Freezing one spin at a time: a lower bound for an open chain of 10 sites in the Hubbard model

The 10 sites have one orbital each, and the nine bonds are 1–2–…–10. The Hamiltonian is H = −t Σ hᵢⱼ + U Σ nᵢ↑nᵢ↓, where hᵢⱼ = Σσ (c†ᵢσ cⱼσ + h.c.) hops along a bond. Here t = 1 and U = 4, so energies are in units of t.

We bound E₀, the lowest energy of this finite lattice model with four electrons, from below using only 10×10 matrices.

Bounds are rounded outwards (lower ones down, upper ones up), unless marked “about”. Gaps and percentages come from the printed numbers.

The one-electron levels are ±1.9190, ±1.6825, ±1.3097, ±0.8308 and ±0.2846, so four free electrons close a shell below a gap of 0.3728. Minimizing the one-body part and the interaction separately gives about −7.203. From above, the best determinant found, which breaks spin symmetry with |n↑ − n↓| up to 0.47, gives −5.879 and a Lanczos vector of spin 0 over 2025 determinants gives E₀ ≤ −6.314, a correlation energy of 0.435.

Every multiplet has a state with two electrons of each spin. Write H = H↑ + H↓, where H↑ has the up spins' one-body terms and half of the interaction. The down electrons don't move in H↑ (a Falicov–Kimball model), so its minimum is found by freezing them on two sites, raising those by 2, and filling the lowest two levels. H↓ has the same minimum. There are 45 patterns, in 25 symmetry classes, and all were bounded in interval arithmetic in <0.01 s. These are the lowest eight and the highest two. A bond is cut if just one of its ends holds a frozen electron.

frozen on | equivalent patterns | bonds cut | moving electrons there | energy ≥
{1, 10} | 1 | 2 | 0.02 | −3.4866
{1, 2} | 2 | 1 | 0.02 | −3.4548
{1, 9} | 2 | 3 | 0.04 | −3.3784
{1, 6} | 2 | 3 | 0.05 | −3.3764
{1, 5} | 2 | 3 | 0.06 | −3.3413
{1, 3} | 2 | 3 | 0.03 | −3.3360
{5, 6} | 1 | 2 | 0.04 | −3.3343
{2, 3} | 2 | 2 | 0.03 | −3.3236
{3, 5} | 2 | 4 | 0.14 | −3.0411
{3, 8} | 1 | 4 | 0.14 | −2.9974

With {1, 10} frozen, the filled levels are −1.895 and −1.591, and the next is −1.118. Before rounding, the filled levels add up to the table's first energy, so E₀ ≥ 2×(−3.4866) = −6.9732. That closes 26% of the distance from −7.203 to the upper bound and leaves 152% of the correlation energy.

Nothing yet makes the frozen and the moving electrons share one density, as the two spins do at Sᶻ = 0 in any multiplet. Adding Σ wᵢ(nᵢ↑ − nᵢ↓) to H↑ and subtracting it from H↓ leaves H unchanged, and keeps the halves mirror images. A moving electron now pays wᵢ and a frozen one −wᵢ. The table gives mean densities per spin and site for the pattern above, each rounded on its own, and tuned values of w, with w₁ = 0.

equivalent sites | frozen | moving | trial state | w
1, 10 | 1 | 0.01 | 0.12 | 0
2, 9 | 0 | 0.16 | 0.23 | 0.02
3, 8 | 0 | 0.30 | 0.23 | 0.12
4, 7 | 0 | 0.30 | 0.23 | 0.12
5, 6 | 0 | 0.22 | 0.20 | 0.06

lowest patterns now | bonds cut | filled levels' sum ≥ | Σw over the pattern | energy ≥
{2, 3} | 2 | −3.1794 | 0.14 | −3.3194
{4, 5} | 2 | −3.1383 | 0.18 | −3.3183
{1, 2} | 1 | −3.2931 | 0.02 | −3.3131
{5, 6} | 2 | −3.1923 | 0.12 | −3.3123
{1, 3} | 3 | −3.1908 | 0.12 | −3.3108
{1, 10} | 2 | −3.3094 | 0 | −3.3094

So E₀ ≥ 2×(−3.3194) = −6.6388, and the gap shrinks by 51%, to 75% of the correlation energy. For other U and electron numbers N the same steps give:

U | N | a lowest pattern at w = 0 | bonds cut | E₀ ≥ | with tuned w | E₀ ≤ (determinant)
−4 | 4 | {3, 7} | 4 | −11.284 | −11.202 | −10.068
0.5 | 4 | {1, 10} | 2 | −7.145 | −7.017 | −6.977
2 | 4 | {1, 10} | 2 | −7.041 | −6.750 | −6.347
8 | 4 | {1, 10} | 2 | −6.916 | −6.580 | −5.742
16 | 4 | {1, 10} | 2 | −6.875 | −6.537 | −5.742
4 | 2 | {1} | 1 | −3.817 | −3.676 | −3.601
4 | 6 | {1, 2, 10} | 2 | −8.606 | −8.180 | −6.631
4 | 8 | {1, 3, 8, 10} | 6 | −8.102 | −7.734 | −5.850
4 | 10 | {1, 3, 5, 7, 9} | 9 | −6.218 | −6.218 | −4.248